Magnetization steps of spins 3/2 on a 12-site fragment of the face-centred cubic lattice

All 12 sites have spin s = 3/2. H = Σ J Sᵢ·Sⱼ over 23 bonds:
J = 1 on 1–2, 1–3, 1–4, 1–5, 1–6, 2–4, 2–6, 3–5, 3–6, 4–6, 5–6, 6–7, 7–8, 7–9, 7–10, 7–11, 7–12, 8–10, 8–12, 9–11, 9–12, 10–12, 11–12
Bound the lowest energy E(S) of each total spin. With M the total Sᶻ, which M are provably the ground state's in H − hM?

Bounds on E(S) are rounded outwards (lower ones down, upper ones up), and the largest ε is rounded up. Gaps, steps and percentages come from the printed numbers.

The polarized state has E(18) = 23×2.25 = 51.75. A magnon Σ uᵢS⁻ᵢ lowers this by ε if εuᵢ = Σⱼ J sⱼ(uᵢ − uⱼ). Here Σⱼ J sⱼ is 7.5 on {1,12}, 4.5 on {2,3,4,5,8,9,10,11} and 9 on {6,7}, which leads to ε(ε − 3)²(ε − 6)⁴(ε − 9)³(ε² − 12ε + 9/2) = 0. The largest ε is the top root of ε² − 12ε + 9/2, just under 11.6125. With each spin split into 2s spins 1/2, magnons are bosons whose hard cores and SᶻSᶻ repulsion (J > 0) only raise the energy, so E(18 − k) ≥ 51.75 − 11.6125k, and ε is the saturation field.

For S = 7, split H − (19/6)M into solvable pieces, whose minima add up to a lower bound. S(A) sums the spins on the sites A, and a ⊗ b → c gives the sizes of two spins and of their sum. M′ is a piece's own M:
  (1/6) S₂·S₄ − (1/2)M′ is least at 3/2 ⊗ 3/2 → 2: (1/6)×(−3/4) − (1/2)×2 = −9/8; likewise S₃·S₅, S₈·S₁₀ and S₉·S₁₁
  S₆·S₇ is least at 3/2 ⊗ 3/2 → 0: −15/4
  (1/12) S(1,2,4)² − (5/12)M′ is least at spin 3/2: (1/12)×(15/4) − (5/12)×(3/2) = −5/16; likewise S(1,3,5)², S(8,10,12)² and S(9,11,12)²
  (1/12) S(2,4,6)² − (5/12)M′ is least at spin 3/2: (1/12)×(15/4) − (5/12)×(3/2) = −5/16; likewise S(3,5,6)², S(7,8,10)² and S(7,9,11)²
  (1/4) S(1,2,4,6)² − (1/2)M′ is least at spin 0: (1/4)×0 − (1/2)×0 = 0; likewise S(1,3,5,6)², S(7,8,10,12)² and S(7,9,11,12)²
  (1/3) S(1,6)·S(2,3,4,5) − (4/3)M′ is least at 3 ⊗ 6 → 3: (1/3)×(−21) − (4/3)×3 = −11; likewise S(7,12)·S(8,9,10,11)
Bonds in several pieces get their full J: 1/2 + 1/3 + 1/6 = 1 on 1–2, 2–6; 2×1/2 = 1 on 1–6; 1/2 + 3×1/6 = 1 on 2–4 (and bonds equivalent by symmetry). The pieces' fields total 4/3 + 2×1/2 + 2×5/12 = 19/6 on every site. Subtract the squares' s(s+1) terms, 45/2. The sum is −4×9/8 − 15/4 − 4×5/16 − 4×5/16 − 2×11 − 45/2 = −221/4, so at M = S, E(S) ≥ −221/4 + (19/6)S.

A moment bound minimizes ⟨H⟩ requiring only ⟨O†O⟩ ≥ 0 for spin polynomials O of a given degree (at degree 3, scalars and vectors on connected sites), and that S² acts as S(S+1) in the moments used. From degree 2 it also uses two facts about a sector's lowest state: ⟨[H, Sᵢ·Sⱼ×Sₖ]⟩ = 0, and ⟨[O, [H, O]]⟩ ≥ 0 for O = Σ c Sᵢ·Sⱼ. At S = 7 the sizes are 11 (<0.1 s), 159 (0.2 s) and 621 (0.6 s) moments. Certified bounds on E(S), with the pieces retuned for each S:
S | multiplets | magnons ≥ | pieces ≥ | degree 1 ≥ | degree 2 ≥ | degree 3 ≥ | trial ≤
17 | 11 | 40.137 | 39.250 | 20.249 | 40.057 | 40.137 | 40.138
16 | 66 | 28.525 | 27.553 | 11.749 | 29.576 | 29.770 | 29.773
15 | 286 | 16.912 | 18.012 | 3.749 | 20.349 | 20.718 | 20.730
14 | 989 | 5.300 | 8.800 | −3.751 | 12.441 | 12.814 | 12.920
13 | 2871 | −6.313 | 0.400 | −10.751 | 5.202 | 5.506 | 5.545
12 | 7216 | −17.925 | −7.231 | −17.251 | −1.512 | −1.231 | −1.150
11 | 16,016 | −29.538 | −13.962 | −23.251 | −7.718 | −7.451 | −7.408
10 | 31,812 | −41.150 | −20.164 | −28.662 | −13.414 | −13.129 | −12.973
9 | 57,068 | −52.763 | −25.084 | −32.858 | −18.591 | −18.292 | −18.100
8 | 93,016 | −64.375 | −29.584 | −35.721 | −23.128 | −22.871 | −22.861
7 | 138,216 | −75.988 | −33.084 | −37.519 | −26.391 | −26.273 | −26.266
6 | 187,396 | −87.600 | −35.125 | −38.705 | −28.398 | −28.276 | −28.266
5 | 231,308 | −99.213 | −36.750 | −39.548 | −29.249 | −29.104 | −29.076
4 | 258,192 | −110.825 | −37.500 | −40.168 | −29.921 | −29.742 | −29.621
3 | 256,816 | −122.438 | −38.250 | −40.622 | −30.437 | −30.242 | −30.006
2 | 220,286 | −134.050 | −38.250 | −40.944 | −30.806 | −30.609 | −30.310
1 | 149,226 | −145.663 | −38.250 | −41.150 | −31.038 | −30.851 | −30.444
0 | 52,844 | −157.275 | −38.250 | −41.251 | −31.142 | −30.971 | −30.467

Relative to the spectrum's width, about 51.75 + 30.467 = 82.217, the worst gaps to the trial energies are 154% for magnons (at S = 0), 10% for pieces (at S = 3), 24% for degree 1 (at S = 17), 0.82% for degree 2 (at S = 0) and 0.61% for degree 3 (at S = 0).

M = S is lowest wherever its trial energy − hS is below the lower bound − hS′ of every other spin S′. That proves these steps below saturation:
  M = 5 between h = −29.076 + 29.742 = 0.666 and −28.276 + 29.076 = 0.8
  M = 6 between h = −28.266 + 29.104 = 0.838 and −26.273 + 28.266 = 1.993
  M = 7 between h = −26.266 + 28.276 = 2.01 and −22.871 + 26.266 = 3.395
  M = 8 between h = −22.861 + 26.273 = 3.412 and −18.292 + 22.861 = 4.569
  M = 9 between h = −18.1 + 22.871 = 4.771 and −13.129 + 18.1 = 4.971
  M = 10 between h = −12.973 + 18.292 = 5.319 and −7.451 + 12.973 = 5.522
  M = 11 between h = −7.408 + 13.129 = 5.721 and −1.231 + 7.408 = 6.177
  M = 12 between h = −1.15 + 7.451 = 6.301 and 5.506 + 1.15 = 6.656
  M = 13 between h = 5.545 + 1.231 = 6.776 and 12.814 − 5.545 = 7.269
  M = 14 between h = 12.92 − 5.506 = 7.414 and 20.718 − 12.92 = 7.798
  M = 15 between h = 20.73 − 12.814 = 7.916 and 29.77 − 20.73 = 9.04
  M = 16 between h = 29.773 − 20.718 = 9.055 and 40.137 − 29.773 = 10.364
  M = 17 between h = 40.138 − 29.77 = 10.368 and 51.75 − 40.138 = 11.612
The widest of these, at 7/18 of the full M, spans 12% of the saturation field. The table leaves M = 0, 1, 2, 3 and 4 undecided.